An electron in a hard sphere with an electric field and a magnetic field

In atomic units and without spin, H = ½(p + A)² + 6z, with A = 2(−y, x, 0), in the continuum ball r < 1, with ψ = 0 at its wall. Enclose E, the lowest level with L_z = 0. Levels are counted within that sector.

Bounds are rounded outwards (lower ones and floors down, upper ones up). Gaps come from the printed numbers.

Split off U = 6z + 2(x² + y²), which is at least −6 in the ball. The rest, including 2L_z, separates, and local energies bound its first levels:
level | orbital | at least | with U = −6
1 | 1s | 4.93 | −1.07
2 | 2p | 10.09 | 4.09
3 | 3d | 16.60 | 10.60

Try f = (1 − r)Y(0, 0), where Y(ℓ, m) are normalized spherical harmonics with Condon–Shortley signs.
  zY(0, 0) = r[(√3/3)Y(1, 0)], and ⟨r⟩ = 1/2.
  (x² + y²)Y(0, 0) = r²[(2/3)Y(0, 0) − (2√5/15)Y(2, 0)], and ⟨r²⟩ = 2/7.
With ⟨½p²⟩ = 5, E ≤ 5 + 8/21 ≤ 5.39, and the variance is 8.728. Temple's bound E ≥ ⟨H⟩ − variance/(ρ − ⟨H⟩) needs a floor ρ under level 2 but above ⟨H⟩, and 4.09 is too low.

To raise it, replace U by sU − 6(1 − s), so that every level rises with s. A floor ρ for one level then stays valid at larger s. There, each negative root of (H − ρ)v = μ(H − ρ)²v in a basis gives a floor ρ + 1/μ for one of the levels below (Lehmann). With 105 polynomials, and each s chosen beforehand from their Ritz values:
s | floor used | new floors, from level 1 | seconds, given the matrices
0.95 | 10.60 for level 3 | 4.40, 10.05 | 0.005
With ρ = 10.05 as the floor for level 2, the single function f gives about 5.381 − 8.728/4.669, so E ≥ 3.5. Two orthogonal functions, each normalized, have:
function | row of H | row of H² | coefficient
(1 − r)Y(0, 0) | 5.38, 1.85 | 37.68, 30.40 | 5
r(1 − r)Y(1, 0) | 1.85, 10.83 | 30.40, 157.19 | −1
That mixture has ⟨H⟩ ≈ 126.83/26 ≈ 4.88, ⟨H²⟩ ≈ 795.19/26 ≈ 30.58 and variance 6.77, so 3.5 ≤ E ≤ 4.9.

Lehmann's lower bound is Temple's for the best mixture. Here it and Ritz's upper bound use polynomials in r, x, y and z that vanish at the wall, and Δ ≈ 5.71 is the distance to level 2.
degree | functions | Lehmann from 10.05 | Ritz | gap/Δ | seconds, given the matrices
1 | 1 | 3.5 | 5.4 | 0.33 | 0.004
2 | 3 | 3.6 | 4.9 | 0.23 | 0.004
3 | 6 | 4.620 | 4.681 | 0.011 | 0.004
4 | 10 | 4.6547 | 4.6644 | 0.0017 | 0.004
5 | 15 | 4.6623 | 4.6636 | 2.3e-4 | 0.003
7 | 28 | 4.6634864 | 4.6634888 | 4.2e-7 | 0.004
The first floor, 4.09, is below E itself.

The best function has ⟨z⟩ ≈ −0.204 (f has 0) and ⟨x² + y²⟩ ≈ 0.173 (f has 0.190), and its largest weights are 0.8889 on Y(0, 0), 0.1064 on Y(1, 0), 0.0045 on Y(2, 0), 1.1e-4 on Y(3, 0) and 1.8e-6 on Y(4, 0) (uncertified).

Scaling the applied fields:
factor | steps in s | level 2's floor before | after | lower | upper
0.1 | 1 | 9.49 | 10.09 | 4.9320 | 4.9321
0.3 | 1 | 8.29 | 10.12 | 4.9099 | 4.9100
0.7 | 1 | 5.89 | 10.23 | 4.8004 | 4.8005
1 | 1 | 4.09 | 10.05 | 4.6634 | 4.6635
1.3 | 2 | 2.29 | 10.54 | 4.4826 | 4.4827